Lehmann's bounds on three ¹A₁ levels of HeH₄⁴⁺ (trigonal bipyramid, R = 3 bohr)

Two electrons move in the continuum around fixed nuclei: He and H(1) are the poles of a trigonal bipyramid with every edge R, and H(2), H(3) and H(4) go round its equator, where R = 3. In atomic units Ĥ = h₁ + h₂ + 1/r₁₂, with h = −∇²/2 − 2/r_He − 1/r_H(1) − 1/r_H(2) − 1/r_H(3) − 1/r_H(4). Energies omit the nuclear repulsion, 6·1/3 + 3·2/3 + 2/4.899 ≈ 4.408. The point group is C3v, with He at (0, 0, 2.04), H(1) at (0, 0, −2.86) and H(2) at (1.73, 0, −0.41) and the others placed by symmetry. In the sector ¹A₁ (totally symmetric), the levels are E₀ ≤ E₁ ≤ …, with each multiplet counted once. Enclose the lowest few together.

Energy bounds are rounded outwards (lower ones and ρ down, upper ones up), and certified gaps are rounded up. Heights above E₀ and their percentages come from the printed bounds.

The states of h below −0.756 are counted by the eigenvalues above 1 of its Birman–Schwinger kernel. Expanding that in 1925 Sturmians, with a bound on the rest, shows that eigenvalue number 32 is at most 0.983, so there are only 31: 12×a₁ + 9×e + a₂. Gaussian orbitals |i⟩ approximate those, and 3×a₁ + 2×e more allow for correlation. Bounds on their residuals prove h ≥ Σ eᵢ|i⟩⟨i| − 0.756(1 − P), where P projects on all 38. These are the main ones used below, with their radius about the centre of charge, their mean inverse distance from each kind of centre (which shows where they sit) and their e:

orbital | √⟨r²⟩ | ⟨1/r_He⟩ | ⟨1/r_H(1)⟩ | ⟨1/r_H(2)⟩ | e
1a₁ | 2.13 | 1.96 | 0.21 | 0.34 | −3.2278
2a₁ | 1.84 | 0.45 | 0.41 | 0.58 | −2.4012
3a₁ | 2.73 | 0.33 | 0.93 | 0.38 | −1.8807
4a₁ | 3.0 | 0.47 | 0.28 | 0.39 | −1.4835
5a₁ | 2.9 | 0.51 | 0.49 | 0.38 | −1.4169
6a₁ | 3.6 | 0.45 | 0.26 | 0.32 | −1.2796

Without repulsion a configuration has its bare energy, the sum of its e. A state with an electron outside P is only known to lie above −3.2278 − 0.756 = −3.9838, a ceiling on every bound from these orbitals. Bazley's projection restores part of the repulsion: by Cauchy–Schwarz, 1/r₁₂ is at least the operator that is (Q r₁₂ Q)⁻¹ on a set Q of configurations and 0 elsewhere, so that replacement lowers every level.

Alone in Q, a configuration is lifted by 1/⟨r₁₂⟩, which is less than its true ⟨1/r₁₂⟩, while the others stay at their bare energies. The lowest few are:

sector | configuration | bare | ⟨r₁₂⟩ | bare + 1/⟨r₁₂⟩ | ⟨1/r₁₂⟩
¹A₁ | (1a₁)² | −3.2278 − 3.2278 = −6.4556 | 1.131 | −5.57 | 1.22
¹A₁ | 1a₁ 2a₁ | −3.2278 − 2.4012 = −5.6290 | 2.849 | −5.28 | 0.453
¹A₁ | 1a₁ 3a₁ | −3.2278 − 1.8807 = −5.1085 | 4.085 | −4.86 | 0.331
¹A₁ | (2a₁)² | −2.4012 − 2.4012 = −4.8024 | 2.344 | −4.38 | 0.548
¹A₁ | 1a₁ 4a₁ | −3.2278 − 1.4835 = −4.7113 | 2.842 | −4.36 | 0.495
¹A₁ | 1a₁ 5a₁ | −3.2278 − 1.4169 = −4.6447 | 3.232 | −4.34 | 0.477
¹A₁ | 1a₁ 6a₁ | −3.2278 − 1.2796 = −4.5074 | 3.296 | −4.20 | 0.432

That projection supplies a ρ ≤ Eₙ. Take the lowest n Ritz functions ψ of K correlated Gaussians, with upper bounds λ and residuals r = (Ĥ − λ)ψ. If their matrix of (Ĥ − x)(Ĥ − ρ) has k negative eigenvalues, then at least k levels lie between x and ρ, so Eₙ₋ₖ > x. That is Lehmann's bound. Even with half its kinetic energy, h is certified to stay above −6.7. So with T the electrons' kinetic energy and any s > 0, Ĥ + c ≥ (T + s)/2 for c = 13.4 + s/2. Dividing the product by Ĥ + c gives a weighted bound, in which (ρ + c)μ takes the place of ‖r‖² when x is near λ, for a certified μ ≥ 2⟨r|(T + s)⁻¹|r⟩. For comparison, "one by one" estimates the gap from applying that to single functions from the top down, each taking as its ρ the better of the result for the level above and Bazley's bound on it.

¹A₁ has 15·16/2 (a₁⊗a₁) + 11·12/2 (e⊗e) + 1·2/2 (a₂⊗a₂) = 187 configurations. With Q made from the lowest orbitals:

orbitals | size of Q | E₀ ≥ | E₁ ≥ | E₂ ≥ | E₃ ≥
1 | 1 | −5.6290 | −5.5714 | −5.1085 | −4.8024
2 | 3 | −5.5749 | −5.2380 | −5.1085 | −4.7113
4 | 4 | −5.5743 | −5.2369 | −5.1085 | −4.7113
5 | 7 | −5.5726 | −5.2291 | −4.8320 | −4.7113
8 | 13 | −5.5648 | −5.2247 | −4.8289 | −4.6447
12 | 27 | −5.5503 | −5.2143 | −4.8172 | −4.3610
18 | 51 | −5.5476 | −5.2125 | −4.8145 | −4.3584
31 | 124 | −5.5408 | −5.2092 | −4.8126 | −4.3539
34 | 147 | −5.5345 | −5.2078 | −4.8122 | −4.3526
38 | 187 | −5.5069 | −5.1952 | −4.8083 | −4.3497

Take n = 3, ρ = −4.35, s = 5 and c = 15.9. In brackets is each Ritz value's gap to its weighted lower bound, with both rounded outwards:

K | λ₀ | λ₁ | λ₂ | seconds
6 | −5.364 (3.470) | −5.041 (2.110) | −4.644 (2.059) | 0.7
12 | −5.417 (0.790) | −5.116 (0.817) | −4.749 (0.806) | 1.6
24 | −5.440 (0.104) | −5.142 (0.174) | −4.774 (0.365) | 4.1
48 | −5.444 (0.020) | −5.148 (0.034) | −4.782 (0.079) | 14
96 | −5.4451 (0.0025) | −5.1496 (0.0047) | −4.783 (0.015) | 49
192 | −5.44523 (0.00039) | −5.14979 (0.00074) | −4.7842 (0.0017) | 180

At K = 192, the certified gaps compare with the estimates from the matrix's diagonal alone:

level | ‖r‖²/(ρ − λ) | unweighted gap | μ(ρ + c)/(ρ − λ) | weighted gap | one by one
E₀ | 0.208/1.09523 ≈ 0.19 | 0.21 | 3.59×10⁻⁵·11.55/1.09523 ≈ 0.00038 | 0.00039 | 0.0013
E₁ | 0.216/0.79979 ≈ 0.27 | 0.28 | 5.03×10⁻⁵·11.55/0.79979 ≈ 0.00073 | 0.00074 | 0.0015
E₂ | 0.201/0.4342 ≈ 0.46 | 0.45 | 5.97×10⁻⁵·11.55/0.4342 ≈ 0.0016 | 0.0017 | 0.0016

level | leading configurations (uncertified) | best enclosure | height above E₀
E₀ | (1a₁)² 67%, 1a₁ 2a₁ 30% | [−5.44562, −5.44523] | —
E₁ | 1a₁ 2a₁ 60%, (1a₁)² 24% | [−5.15053, −5.14979] | [0.29470, 0.29583] (±0.19%)
E₂ | 1a₁ 3a₁ 80%, 1a₁ 5a₁ 7% | [−4.7859, −4.7842] | [0.65933, 0.66142] (±0.16%)